Eight bosons on Haldane's sphere at 2l = 5 with Coulomb repulsion

N = 8 bosons share the 6 orbitals of one Landau level on a sphere, a finite shell with l = 5/2. That is one flux quantum below the value 2l = N − 2 of the Moore–Read ν = 1 state. With n_m the number of pairs of angular momentum 2l − m (m even), and Haldane's pseudopotentials V_m as coefficients,
H = 1.0451 n₀ + 0.4322 n₂ + 0.3559 n₄.
These are the rounded values for 1/r (in units of e²/εℓ) in the n = 0 Landau level, with r the chord in magnetic lengths ℓ and radius √(5/2). There is no neutralizing background. Bound the ground-state energy E.

Bounds are rounded outwards (lower ones down, upper ones up), and the certificate's constant down. Gaps come from the printed numbers.

The 3 numbers n_m ≥ 0 sum to 28. Spread evenly over the pair states they give 20.79, the mean energy of all 1,287 states. The occupations 300050 of the L_z orbitals give E ≤ 17.46. An unrestricted condensate (30 ms) gives E ≤ 18.30. The best vector in 73 occupation states (8 ms) gives E ≤ 16.08. Gaps to the best upper bound are given as shares of the 4.71 gained below that mean.

Minimizing ⟨H⟩ over mean n_m, under conditions that every state obeys, bounds E from below. The rank-k density multipole has the square G_k = 8 + 2 Σ R_k(m) n_m ≥ 0, where the 6j symbol in R_k(m) = 6(−1)^m{5/2 5/2 5−m; 5/2 5/2 k} makes it a polynomial in x = (5 − m)(6 − m)/17.5 − 1: R₁ = x, R₂ = (105 x² + 6 x − 35)/64.
With G₁ alone, the minimum 14.96 has n₀ = 14/3 and n₂ = 70/3, where R₁ ≈ 0.714, −0.314 and G₁ = 0. Dually, with rounded multipliers, every V_m ≥ 0.6194 + 0.5959 R₁, and Σ R_k n_m ≥ −4, so E ≥ 28·0.6194 − 4·0.5959 ≥ 14.95.
With G₁ and G₂ alone, the minimum 15.66 has n₀ = 166/27, n₂ = 518/27 and n₄ = 8/3, where R₂ ≈ 0.357, −0.414, 0.657 and G₁ = G₂ = 0. Dually, again with rounded multipliers, every V_m ≥ 0.6509 + 0.4638 R₁ + 0.1761 R₂, so E ≥ 28·0.6509 − 4·0.6399 ≥ 15.66.
Each row gives the bound, and the multipole that its minimum violates most, both from unrounded n_m.
conditions | E ≥ | gap | worst multipole | time
G_k, k ≤ 1 | 14.96 | 24% | G₂ = −8.0 | <1 ms
G_k, k ≤ 2 | 15.66 | 8.9% | all ≥ 0 | <1 ms
Onsager's choice, subtracting the potential's own multipole expansion, gives 14.63 (gap 31%).

A rounded certificate for the full linear program subtracts
0.232 G₁ + 0.088 G₂
from H, leaving the constant −2.5600 and pair energies ≥ 0.6508. So E ≥ 28·0.6508 − 2.5600 ≥ 15.66. The best trial state's excess of 0.42 over that sits, by unrounded values, in G₂ (99%), with the other 1% in smaller terms.

In all, 15.66 ≤ E ≤ 16.08.

The mean n_m at each optimum, and the structure factor from all the unrounded n_m (uncertified):
m | x | spread evenly | linear program | best trial
0 | 0.71 | 14.67 | 6.15 | 7.01
2 | −0.31 | 9.33 | 19.19 | 16.77
4 | −0.89 | 4.00 | 2.67 | 4.22
G_k/8 for k = 1, …, 5, linear program: 0, 0, 2.78, 3.11, 2.05.
Best trial: 0.00, 0.58, 2.45, 2.79, 2.26.

Adding ⟨H⟩ ≤ 16.08 and extremizing each quantity proves that every ground state has 6.14 ≤ ⟨n₀⟩ ≤ 7.02, 16.74 ≤ ⟨n₂⟩ ≤ 19.19, 22.27 ≤ ⟨G₄⟩ ≤ 24.89 and G₁ ≤ 1.79. As L(L + 1) = 8.75 G₁, its angular momentum is L ≤ 3, out of a possible 20.